Saturation field of competing exchange on the square-kagome lattice, J = (−1, 1)

Spins 1/2 sit on the infinite square-kagome lattice (corner-sharing triangles around squares and octagons). Its 2D cell has six sites (A1, A2, B1 to B4), and B2(0,1) is B2 shifted by (0,1) cells. Each cell's twelve bonds form two symmetry classes:
class 1, J₁ = −1: A1–B1, A1–B2(0,1), A1–B3, A1–B4(0,1), A2–B1(−1,0), A2–B2(−1,0), A2–B3, A2–B4 (making a connected net)
class 2, J₂ = 1: B1–B2, B1–B3, B2–B4, B3–B4 (making squares)
H = Σ J Sᵢ·Sⱼ − h Σ Sᶻᵢ counts each bond once, with ħ = 1. Bound h*, the least h at which the fully polarized state is a ground state.

Bounds are rounded outwards (lower ones down, upper ones up), and a tiny safety margin can shift even round values. Gaps come from the printed bounds.

Let p₁, p₂ average the singlet projector Π = 1/4 − S·S by class, and n average ν = 1/2 − Sᶻ. A cell's energy exceeds the polarized state's by 8p₁ − 4p₂ + 6hn. Since 0 ≤ Πᵢⱼ ≤ νᵢ + νⱼ, and the antiferromagnetic couplings sum to 0 at A1 and 2 at B1, h* ≤ 2.

Give a magnon, or one flipped spin, the amplitudes u = 0, 0, 1, −1, −1, 1 on A1, A2, B1, B2, B3, B4 in every cell. A bond's Π is then (Δu)²/2, and by class Σ(Δu)² is 8 × 1² = 8 and 4 × 2² = 16. So h* ≥ (−8 + 16)/(2 × 4) = 1.

A search for compact bound states of two, three or four magnons found none that beats one magnon.

Spread the coefficients of 8p₁ − 4p₂ + 6hn over a cluster to make an operator W, perhaps with added terms whose weights cancel over equivalent places. If W ≥ 0, then summing its symmetry copies shows that no state lies below the polarized one, so h* ≤ h. Here is one of 12 clusters tried with tuned weights, the best trade-off of bound and simplicity in its size range:
I, A1 with its four neighbours: A1, B1, B3, B2(0,1), B4(0,1)
The table has the best h at which a search by Newton's method certified each, to 0.001, with the number of free weights in brackets.
cluster | sites | equal weights | tuned weights | added pair terms | added three-site terms | gap relative to 1.000 | seconds
I | 5 | 1.001 | none free | none free | none free | 0.10% | 0.2

At h = 1.01, number the sites of I from 1 to 5 and share out these weights evenly:
Π, class 1, total 8: 8 over 1–2, 1–3, 1–4, 1–5
Π, class 2, total −4: −4 over 2–3, 4–5
ν, A sites, total 2.02: 2.02 over 1
ν, B sites, total 4.04: 4.04 over 2, 3, 4, 5
With 1 to 5 flipped spins, W's lowest levels are 0.010, 0.020, 2.0, 4.0, 6.1. Interval Cholesky factorization proves W ≥ 0.0099 outside the polarized state, where it vanishes, so h* ≤ 1.01. The table's 1.001 comes from a separate certificate at that h, with equal weights.

The best upper bound is the table's entry for I with equal weights, whose certificate isn't printed. So 1.000 ≤ h* ≤ 1.001. The two sides are only 0.001 apart.